How coarsely a T2′ certificate can be rounded

Example 1: thioformaldehyde, in 6-31G

Thioformaldehyde (CH₂S, SMILES C=S). Its nuclei are fixed at these points, in Å:
C 0 0 1.023
S 0 0 −0.582
H3 0 −0.922 1.59
H4 0 0.922 1.59
We keep 12 electrons in 20 localized RHF/6-31G orbitals, and freeze 12 core electrons. Filled in Hartree–Fock: 1 = σ(C–S), 2 = πx(C–S), 3 = σ(C–H3), 4 = σ(C–H4), 5 = s(S), 6 = py(S). Empty: 7 = σ*(C–S), 8 = πx*(C–S), 9 = σ*(C–H3), 10 = σ*(C–H4). Outer (empty, and beyond the valence shells): 11–14 = s, px, py, pz on C; 15–18 = s, px, py, pz on S; 19 = s on H3; 20 = s on H4.

H is the Hamiltonian in these orbitals, defined by its integrals rounded to doubles, and E₀ is its lowest singlet energy, in this finite basis and not the continuum. Energies are in millihartree, measured from the Hartree–Fock energy, rounded to −436.45633 hartree. Hartree–Fock means the solution that our iterations reach, which need not be the lowest. Bounds are proved, rounding errors included, and other numbers are only computed. The bounds are rounded outwards, and the windows between them come from the printed numbers. A solve can stop short of its optimum, usually by under 0.1 millihartree, so two solves of the same program can differ slightly.

A lower bound L comes from a semidefinite program that writes H − L as a sum of squares, plus terms that vanish at this electron number and spin. The P, Q and G conditions supply the squares O†O in which O is a sum of terms a_p a_q (P), of terms a†_p a†_q (Q), or of terms a†_p a_q and a constant (G). The T2′ condition supplies (C + u)†(C + u) + (C + v)(C + v)†, whose three-body parts cancel. Here C is a sum of cubic terms a†_p a_q a_r, and u and v are sums of single annihilators. We use the doublet part of T2′, in which C has spin ½ and is a sum of terms E_pq a_r, where E_pq = a†_p↑ a_q↑ + a†_p↓ a_q↓. The dual program minimizes the energy over one- and two-electron density matrices that give the vanishing terms a zero mean and no allowed square a negative one. No real state need have these relaxed density matrices.

An upper bound comes from a trial state, for which we try two or more choices of orbitals and starting point, suggested by a rough solve with T2′, and keep the most promising. Apart from the bound, we compute the state's second-order perturbation correction, from a random sample of its terms if there are too many to sum.

A selected-CI trial state of about 1 million determinants in localized orbitals gives E₀ ≤ −173.5, and second-order perturbation theory would lower its energy by 0.15. P, Q and G give E₀ ≥ −222.2, so the window between the bounds is 48.7 wide.

With T2′, E₀ ≥ −175.0, a window of 1.5. We write each block of that certificate as orthogonal squares. Its Q, G and cubic terms then have about 110,000 nonzero coefficients, in √hartree. That number can depend on how many T2′ squares our solver starts with. We would like fewer and shorter coefficients. The few constants and single annihilators stay as they are, once the other terms are normal-ordered with respect to Hartree–Fock.

Any coefficients prove some bound. Subtract the Q, G and T2′ squares and the vanishing terms from H, choosing the latter so that no one-electron part is left. What remains is a constant c plus a sum over pairs of electrons of one two-electron operator K, which in an exact certificate would be the Gram matrix of the P squares. Each pair contributes at least K's lowest eigenvalue λ for its spin. A singlet of N = 12 electrons has N(N + 2)/8 = 21 singlet pairs and 3N(N − 2)/8 = 45 triplet pairs. So E₀ ≥ c + 21 λ(singlet) + 45 λ(triplet). In the tables we round c and each λ down, and work out that bound from them.

First we round each coefficient to a multiple of 2⁻ᵇ. That perturbs K, and does most harm where K was nearly zero. Its eigenvalues under 1 millihartree number m = 162 of 210 for singlet pairs and 157 of 190 for triplet pairs. If the perturbation's elements in that subspace were independent, with the root mean square s, Wigner's semicircle law would put λ at −2s√m.
b | nonzero coefficients | s (singlet, triplet) | −2s√m | c | λ(singlet) | λ(triplet) | E₀ ≥
24 | 100% | 1.9×10⁻⁵, 1.8×10⁻⁵ | −4.8×10⁻⁴, −4.5×10⁻⁴ | −174.99 | −0.0006 | −0.0005 | −175.1
20 | 99% | 3.1×10⁻⁴, 2.9×10⁻⁴ | −0.0079, −0.0073 | −174.99 | −0.0085 | −0.0082 | −175.6
18 | 97% | 0.0012, 0.0012 | −0.031, −0.030 | −175.00 | −0.0310 | −0.0319 | −177.1
16 | 92% | 0.0048, 0.0046 | −0.12, −0.12 | −175.07 | −0.135 | −0.132 | −183.9
14 | 82% | 0.019, 0.018 | −0.48, −0.45 | −175.04 | −0.536 | −0.535 | −210.4
12 | 69% | 0.075, 0.070 | −1.9, −1.8 | −175.27 | −2.17 | −1.97 | −309.5
8 | 21% | 1.1, 0.94 | −28, −24 | −180.42 | −31.9 | −28.1 | −2114.9

Next we instead drop the coefficients below a threshold, and keep the others exact.
threshold | nonzero coefficients | c | λ(singlet) | λ(triplet) | E₀ ≥
3×10⁻⁶ | 96% | −174.99 | −0.0102 | −0.0088 | −175.7
3×10⁻⁵ | 82% | −175.00 | −0.167 | −0.140 | −184.9
1×10⁻⁴ | 71% | −174.91 | −0.591 | −0.567 | −212.9
0.001 | 34% | −171.79 | −11.9 | −9.91 | −867.7
0.01 | 3.1% | −123.99 | −122 | −67.1 | −5705.5

Last, we round only the cubic terms, hold them fixed, and solve again for P, Q and G in full precision, so that those can absorb the error. To leave them more room, we may first multiply the sum of the T2′ squares by a factor θ. Without rounding, that would lose at most (1 − θ) times the 47.2 that T2′ gains. And the loss can't be less than the rounded squares' mean at the optimal relaxed density matrices, where the exact squares vanish. Our relaxed density matrices aren't fully converged, which can shift the means below by several tenths either way.
b | θ | nonzero cubic coefficients | mean of the rounded squares | E₀ ≥ | loss
13 | 1 | 81,000 | 0.04 | −190.2 | 15.2
13 | 0.99 | 81,000 | 0.04 | −176.1 | 1.1
13 | 0.95 | 81,000 | 0.04 | −177.1 | 2.1
11 | 1 | 63,000 | 0.58 | −249.3 | 74.3
11 | 0.98 | 63,000 | 0.58 | −183.1 | 8.1
11 | 0.9 | 62,000 | 0.57 | −181.6 | 6.6
7 | 1 | 11,000 | 35.3 | −1332.7 | 1157.7
7 | 0.97 | 11,000 | 34.9 | −1097.5 | 922.5
7 | 0.8 | 10,000 | 31.4 | −335.8 | 160.8

Example 2: sulfine with its S–O bond stretched to 2.10 Å, in 6-31G

The definitions and methods carry over from above, with every symbol now referring to this example.

Sulfine (CH₂OS, SMILES C=S=O), with its S–O bond stretched from 1.46 to 2.10 Å. Its nuclei are fixed at these points, in Å:
C 0.234 −1.44 0
S −0.55 −0.013 0
O 0.807 1.589 0
H4 −0.361 −2.332 0
H5 1.305 −1.527 0
We keep 18 electrons in 28 localized RHF/6-31G orbitals, and freeze 14 core electrons. Filled in Hartree–Fock: 1 = σ(C–S), 2 = πz(C–S), 3 = σ(C–H4), 4 = σ(C–H5), 5 = sp(S), 6 = σ(S–O), 7 = s(O), 8 = p(O), 9 = pz(O). Empty: 10 = σ*(C–S), 11 = πz*(C–S), 12 = σ*(C–H4), 13 = σ*(C–H5), 14 = σ*(S–O). Outer (empty, and beyond the valence shells): 15–18 = s, px, py, pz on C; 19–22 = s, px, py, pz on S; 23–26 = s, px, py, pz on O; 27 = s on H4; 28 = s on H5.

Energies are in millihartree, measured from the Hartree–Fock energy, rounded to −511.15278 hartree.

A selected-CI trial state of about 1 million determinants in localized orbitals gives E₀ ≤ −311.2, and second-order perturbation theory would lower its energy by 5.3. P, Q and G give E₀ ≥ −422.6, so the window between the bounds is 111.4 wide.

With T2′, E₀ ≥ −325.4, a window of 14.2. We write each block of that certificate as orthogonal squares. Its Q, G and cubic terms then have about 420,000 nonzero coefficients, in √hartree.

A singlet of N = 18 electrons has N(N + 2)/8 = 45 singlet pairs and 3N(N − 2)/8 = 108 triplet pairs. So E₀ ≥ c + 45 λ(singlet) + 108 λ(triplet).

First we round each coefficient to a multiple of 2⁻ᵇ. That perturbs K, and does most harm where K was nearly zero. Its eigenvalues under 1 millihartree number m = 343 of 406 for singlet pairs and 339 of 378 for triplet pairs.
b | nonzero coefficients | s (singlet, triplet) | −2s√m | c | λ(singlet) | λ(triplet) | E₀ ≥
25 | 100% | 9.7×10⁻⁶, 9.4×10⁻⁶ | −3.6×10⁻⁴, −3.5×10⁻⁴ | −325.33 | −0.0004 | −0.0004 | −325.4
23 | 100% | 3.9×10⁻⁵, 3.7×10⁻⁵ | −0.0014, −0.0014 | −325.33 | −0.0016 | −0.0016 | −325.6
21 | 100% | 1.5×10⁻⁴, 1.5×10⁻⁴ | −0.0056, −0.0055 | −325.33 | −0.0065 | −0.0061 | −326.3
19 | 100% | 6.2×10⁻⁴, 6.0×10⁻⁴ | −0.023, −0.022 | −325.34 | −0.0249 | −0.0253 | −329.2
17 | 98% | 0.0025, 0.0024 | −0.093, −0.088 | −325.29 | −0.103 | −0.0992 | −340.7
13 | 83% | 0.039, 0.038 | −1.4, −1.4 | −325.04 | −1.65 | −1.59 | −571.1
7 | 6.6% | 1.6, 1.3 | −59, −48 | −525.09 | −75.3 | −58.4 | −10220.8

Next we instead drop the coefficients below a threshold, and keep the others exact.
threshold | nonzero coefficients | c | λ(singlet) | λ(triplet) | E₀ ≥
1×10⁻⁶ | 100% | −325.33 | −0.0020 | −0.0021 | −325.7
1×10⁻⁵ | 96% | −325.33 | −0.0523 | −0.0549 | −333.7
3×10⁻⁵ | 90% | −325.32 | −0.263 | −0.254 | −364.6
1×10⁻⁴ | 75% | −325.07 | −1.40 | −1.32 | −530.7
0.01 | 1.7% | 88.15 | −123 | −84.2 | −14540.5

Last, we round only the cubic terms, hold them fixed, and solve again for P, Q and G in full precision, so that those can absorb the error. To leave them more room, we may first multiply the sum of the T2′ squares by a factor θ. Without rounding, that would lose at most (1 − θ) times the 97.2 that T2′ gains. Our relaxed density matrices aren't fully converged, which can shift the means below by several tenths either way.
b | θ | nonzero cubic coefficients | mean of the rounded squares | E₀ ≥ | loss
11 | 1 | 230,000 | 2.8 | −572.6 | 247.2
11 | 0.98 | 230,000 | 2.8 | −420.9 | 95.5
11 | 0.95 | 230,000 | 2.7 | −353.2 | 27.8
10 | 1 | 160,000 | 7.2 | −821.1 | 495.7
10 | 0.98 | 160,000 | 7.1 | −654.4 | 329.0
10 | 0.9 | 160,000 | 6.9 | −379.3 | 53.9
6 | 1 | 9,400 | 127 | −4047.1 | 3721.7
6 | 0.97 | 9,200 | 125 | −3620.0 | 3294.6
6 | 0.5 | 5,200 | 77.6 | −612.7 | 287.3

Example 3: sulfine with its H4–C–S–O dihedral at 135°, in 6-31G

The definitions and methods carry over from above, with every symbol now referring to this example.

Sulfine (CH₂OS, SMILES C=S=O), turned about its C–S bond so that the dihedral H4–C–S–O is 135° (from 180°). Its nuclei are fixed at these points, in Å:
C −0.065 0.344 −1.315
S −0.102 −0.434 0.115
O 0.262 0.464 1.207
H4 0.408 −0.155 −2.138
H5 −0.486 1.32 −1.468
We keep 18 electrons in 28 localized RHF/6-31G orbitals, and freeze 14 core electrons. Filled in Hartree–Fock: 1 = σ(C–S), 2 = π(C–S), 3 = σ(C–H4), 4 = σ(C–H5), 5 = sp(S), 6 = σ(S–O), 7 = s(O), 8 = p(O), 9 = p′(O). Empty: 10 = σ*(C–S), 11 = π*(C–S–O), 12 = σ*(C–H4), 13 = σ*(C–H5), 14 = σ*(S–O). Outer (empty, and beyond the valence shells): 15–18 = s, px, py, pz on C; 19–22 = s, px, py, pz on S; 23–26 = s, px, py, pz on O; 27 = s on H4; 28 = s on H5.

Energies are in millihartree, measured from the Hartree–Fock energy, rounded to −511.11552 hartree.

A selected-CI trial state of about 1 million determinants in localized orbitals gives E₀ ≤ −324.2, and second-order perturbation theory would lower its energy by 6.7. P, Q and G give E₀ ≥ −428.0, so the window between the bounds is 103.8 wide.

With T2′, E₀ ≥ −335.4, a window of 11.2. We write each block of that certificate as orthogonal squares. Its Q, G and cubic terms then have about 730,000 nonzero coefficients, in √hartree.

A singlet of N = 18 electrons has N(N + 2)/8 = 45 singlet pairs and 3N(N − 2)/8 = 108 triplet pairs. So E₀ ≥ c + 45 λ(singlet) + 108 λ(triplet).

First we round each coefficient to a multiple of 2⁻ᵇ. That perturbs K, and does most harm where K was nearly zero. Its eigenvalues under 1 millihartree number m = 334 of 406 for singlet pairs and 333 of 378 for triplet pairs.
b | nonzero coefficients | s (singlet, triplet) | −2s√m | c | λ(singlet) | λ(triplet) | E₀ ≥
25 | 100% | 1.3×10⁻⁵, 1.3×10⁻⁵ | −4.8×10⁻⁴, −4.7×10⁻⁴ | −335.39 | −0.0005 | −0.0005 | −335.5
23 | 100% | 5.3×10⁻⁵, 5.3×10⁻⁵ | −0.0019, −0.0019 | −335.39 | −0.0020 | −0.0020 | −335.7
15 | 89% | 0.014, 0.013 | −0.51, −0.47 | −334.99 | −0.521 | −0.516 | −414.2
13 | 76% | 0.054, 0.054 | −2.0, −2.0 | −335.39 | −2.02 | −2.09 | −652.1
11 | 50% | 0.21, 0.21 | −7.7, −7.7 | −337.14 | −8.26 | −7.75 | −1545.9
7 | 4.1% | 2.2, 1.6 | −80, −58 | −520.02 | −91.7 | −66.8 | −11861.0
5 | 0.4% | 5.0, 3.2 | −180, −120 | 34.64 | −205 | −141 | −24418.4

Next we instead drop the coefficients below a threshold, and keep the others exact.
threshold | nonzero coefficients | c | λ(singlet) | λ(triplet) | E₀ ≥
1×10⁻⁶ | 99% | −335.39 | −0.0022 | −0.0021 | −335.8
3×10⁻⁶ | 97% | −335.39 | −0.0109 | −0.0110 | −337.1
1×10⁻⁵ | 92% | −335.39 | −0.0657 | −0.0630 | −345.2
3×10⁻⁴ | 46% | −333.82 | −7.89 | −6.47 | −1387.7
0.001 | 19% | −314.53 | −30.6 | −21.0 | −3959.6

Last, we round only the cubic terms, hold them fixed, and solve again for P, Q and G in full precision, so that those can absorb the error. To leave them more room, we may first multiply the sum of the T2′ squares by a factor θ. Without rounding, that would lose at most (1 − θ) times the 92.6 that T2′ gains. Our relaxed density matrices aren't fully converged, which can shift the means below by several tenths either way.
b | θ | nonzero cubic coefficients | mean of the rounded squares | E₀ ≥ | loss
13 | 1 | 540,000 | 0.41 | −423.5 | 88.1
13 | 0.98 | 540,000 | 0.40 | −343.4 | 8.0
13 | 0.95 | 530,000 | 0.40 | −342.9 | 7.5
10 | 1 | 240,000 | 11.1 | −1115.6 | 780.2
10 | 0.98 | 240,000 | 11.0 | −908.0 | 572.6
10 | 0.95 | 240,000 | 10.9 | −655.8 | 320.4
6 | 1 | 9,000 | 152 | −4962.9 | 4627.5
6 | 0.97 | 8,800 | 148 | −4505.1 | 4169.7
6 | 0.9 | 8,200 | 142 | −3515.2 | 3179.8

Example 4: [HC≡C···H···SH]⁻ with H1 1.09 Å from C2 and 2.03 Å from S (singlet), in 6-31G

The definitions and methods carry over from above, with every symbol now referring to this example.

The reacting complex [HC≡C···H···SH]⁻, with H1 1.09 Å from C2 and 2.03 Å from S, in a straight line. Its nuclei are fixed at these points, in Å:
H1 0.036 −0.355 0
C2 0.017 −1.445 0
C3 −0.004 −2.639 0
H4 −0.022 −3.688 0
S 0.072 1.675 0
H6 −1.252 1.753 0
We keep 18 electrons in 30 localized RHF/6-31G orbitals, and freeze 14 core electrons. Filled in Hartree–Fock: 1 = σ(H1–C2), 2 = σ(C2–C3), 3 = π(C2–C3), 4 = πz(C2–C3), 5 = σ(C3–H4), 6 = s(S), 7 = p(S), 8 = pz(S), 9 = σ(S–H6). Empty: 10 = σ*(H1–C2), 11 = σ*(C2–C3), 12 = π*(C2–C3), 13 = πz*(C2–C3), 14 = σ*(C3–H4), 15 = σ*(S–H6). Outer (empty, and beyond the valence shells): 16 = s on H1; 17–20 = s, px, py, pz on C2; 21–24 = s, px, py, pz on C3; 25 = s on H4; 26–29 = s, px, py, pz on S; 30 = s on H6.

Energies are in millihartree, measured from the Hartree–Fock energy, rounded to −474.87212 hartree.

A selected-CI trial state of about 2 million determinants in localized orbitals gives E₀ ≤ −267.2, and second-order perturbation theory would lower its energy by 1.0. P, Q and G give E₀ ≥ −338.2, so the window between the bounds is 71.0 wide.

With T2′, E₀ ≥ −270.3, a window of 3.1. We write each block of that certificate as orthogonal squares. Its Q, G and cubic terms then have about 560,000 nonzero coefficients, in √hartree.

A singlet of N = 18 electrons has N(N + 2)/8 = 45 singlet pairs and 3N(N − 2)/8 = 108 triplet pairs. So E₀ ≥ c + 45 λ(singlet) + 108 λ(triplet).

First we round each coefficient to a multiple of 2⁻ᵇ. That perturbs K, and does most harm where K was nearly zero. Its eigenvalues under 1 millihartree number m = 395 of 465 for singlet pairs and 383 of 435 for triplet pairs.
b | nonzero coefficients | s (singlet, triplet) | −2s√m | c | λ(singlet) | λ(triplet) | E₀ ≥
25 | 100% | 9.7×10⁻⁶, 9.4×10⁻⁶ | −3.9×10⁻⁴, −3.7×10⁻⁴ | −270.29 | −0.0004 | −0.0004 | −270.4
23 | 100% | 3.8×10⁻⁵, 3.8×10⁻⁵ | −0.0015, −0.0015 | −270.29 | −0.0016 | −0.0016 | −270.6
21 | 99% | 1.5×10⁻⁴, 1.5×10⁻⁴ | −0.0060, −0.0059 | −270.29 | −0.0068 | −0.0064 | −271.3
17 | 90% | 0.0025, 0.0024 | −0.099, −0.094 | −270.28 | −0.109 | −0.107 | −286.8
15 | 77% | 0.0097, 0.0094 | −0.39, −0.37 | −270.01 | −0.421 | −0.413 | −333.6
13 | 55% | 0.037, 0.036 | −1.5, −1.4 | −271.18 | −1.70 | −1.60 | −520.5
5 | 0.6% | 3.2, 2.2 | −130, −86 | −634.19 | −174 | −118 | −21208.2

Next we instead drop the coefficients below a threshold, and keep the others exact.
threshold | nonzero coefficients | c | λ(singlet) | λ(triplet) | E₀ ≥
1×10⁻⁶ | 97% | −270.29 | −0.0048 | −0.0046 | −271.1
1×10⁻⁵ | 82% | −270.29 | −0.111 | −0.103 | −286.5
0.001 | 14% | −265.88 | −22.5 | −13.6 | −2747.2
0.003 | 5.5% | −274.24 | −61.5 | −36.2 | −6951.4
0.01 | 1.2% | −227.33 | −117 | −75.8 | −13678.8

Last, we round only the cubic terms, hold them fixed, and solve again for P, Q and G in full precision, so that those can absorb the error. To leave them more room, we may first multiply the sum of the T2′ squares by a factor θ. Without rounding, that would lose at most (1 − θ) times the 67.9 that T2′ gains. Our relaxed density matrices aren't fully converged, which can shift the means below by several tenths either way.
b | θ | nonzero cubic coefficients | mean of the rounded squares | E₀ ≥ | loss
12 | 1 | 230,000 | 0.59 | −406.6 | 136.3
12 | 0.98 | 230,000 | 0.58 | −286.0 | 15.7
12 | 0.95 | 230,000 | 0.58 | −279.9 | 9.6
11 | 1 | 170,000 | 1.6 | −529.1 | 258.8
11 | 0.99 | 170,000 | 1.6 | −445.0 | 174.7
11 | 0.98 | 170,000 | 1.6 | −367.0 | 96.7
6 | 1 | 9,100 | 104 | −4355.5 | 4085.2
6 | 0.95 | 8,700 | 101 | −3425.1 | 3154.8
6 | 0.5 | 5,300 | 64.3 | −489.5 | 219.2